Quantum free energy of a curved valley at T = 1/2

With ħ and Boltzmann's constant 1, H = (p_x² + p_y²)/2 + V on the whole plane, and V = x² + (9/2)y² + (1/8)(x² − (1/2)y)². Bound F = −T ln Z, where Z = tr e^(−H/T).

Bounds are rounded outwards (lower ones down, upper ones up), and the gaps between them come from the printed numbers, unless stated otherwise.

Expanded, V = (1/8)x⁴ − (1/8)x²y + x² + (145/32)y².

Take a Gaussian state centred at 0 with covariances [1/3, 0; 0, 1/6] in position and [7/8, 0; 0, 3/2] in momentum. By Wick, ⟨x⁴⟩ = 1/3, ⟨x²y⟩ = 0, ⟨x²⟩ = 1/3 and ⟨y²⟩ = 1/6, so ⟨H⟩ = 19/16 + 1/24 + 1/3 + 145/192 = 445/192. The covariances' product has eigenvalues (n + ½)² = 1/4, 7/24, and those Bose occupations give the entropy S = Σ[(n + 1)ln(n + 1) − n ln n] ≈ 0.1697. Any state has ⟨H⟩ − TS ≥ F (Gibbs–Bogoliubov), so F ≤ 2.2329.

Oscillator states |n,m⟩ of frequencies 3/2 and 3 have ⟨H⟩ = (1/12)n² + (3/2)n + (289/96)m + 433/192, whose lowest values are 2.255, 3.839, 5.266, 5.589, 6.849, 7.505. By Peierls's inequality their Boltzmann factors sum to at most Z, so all those with n, m ≤ 17 together give F ≤ 2.2328.

From below, V = (9/8)x² + (9/2)y² − (1/16)y − 1/32 + P with P = (1/8)(x² − (1/2)y − 1/2)² ≥ 0. Dropping P lowers every level, and leaves a harmonic well with floor −145/4608 at (0, 1/144) and ω² = 9/4, 9. The floor plus Σ T ln(2 sinh(ω/2T)), about −0.03147 + 0.72447 + 1.49876, gives F ≥ 2.1917.

Golden–Thompson, tr e^(A+B) ≤ tr e^A e^B, puts F above its classical value: Z ≤ (T/2π) ∫e^(−V/T). The first factor is 0.07958, and interval arithmetic puts the integral at most 0.7102, so F ≥ 1.4366.

Jensen's inequality for paths about their centroid (Feynman–Hibbs) smears V with variance 1/(12T) = 1/6 into (1/8)x⁴ − (1/8)x²y + (9/8)x² + (145/32)y² − (1/48)y + 179/192. The same formula then bounds Z from below, with an integral of at least 0.10448, so F ≤ 2.3949.

Another split, picked for its gap in a larger basis, is V = (7/4)x² + (9/2)y² − (3/8)y − 9/8 + P with P = (1/8)(x² − (1/2)y − 3)². Now keep P, and let Π project on the harmonic well's states of few quanta. The levels of ΠHΠ bound F from above. Replacing P by the smaller PΠ(ΠPΠ)⁻¹ΠP (Bazley–Fox) bounds it from below, and changes only finitely many harmonic levels, so the rest sum exactly. Gaps are relative to the estimated mean energy above V's minimum, Δ ≈ 2.33.
quanta | states | F ≥ | F ≤ | gap/Δ | time
1 | 3 | 2.226 | 2.246 | 0.86% | <0.01 s
2 | 6 | 2.2301 | 2.2314 | 0.056% | <0.01 s
4 | 15 | 2.230257 | 2.230323 | 0.0028% | <0.01 s
6 | 28 | 2.2302625 | 2.2302646 | 9.0×10⁻⁵% | <0.01 s
8 | 45 | 2.2302626 | 2.2302628 | 8.6×10⁻⁶% | 0.01 s
With 15 states the first levels lie in [2.2534, 2.2536], [3.820, 3.822], [5.2618, 5.2620], [5.518, 5.523], [6.828, 6.830], [7.32, 7.35]. With the first split, 45 states would leave an unrounded gap of 1.6×10⁻⁵% of Δ.

These are the bounds on F over a range of temperatures, with each simple method's parameters chosen anew.
T | harmonic: F ≥ | classical: F ≥ | 45 states | Gaussian: F ≤ | Peierls: F ≤ | Hibbs: F ≤
1 | 1.914 | 1.516 | [1.976, 1.977] | 1.984 | 1.984 | 2.005
1/2 | 2.191 | 1.436 | [2.230, 2.231] | 2.233 | 2.233 | 2.395
1/4 | 2.221 | 1.060 | [2.253, 2.254] | 2.256 | 2.255 | 2.972
1/8 | 2.221 | 0.702 | [2.253, 2.254] | 2.256 | 2.255 | 4.581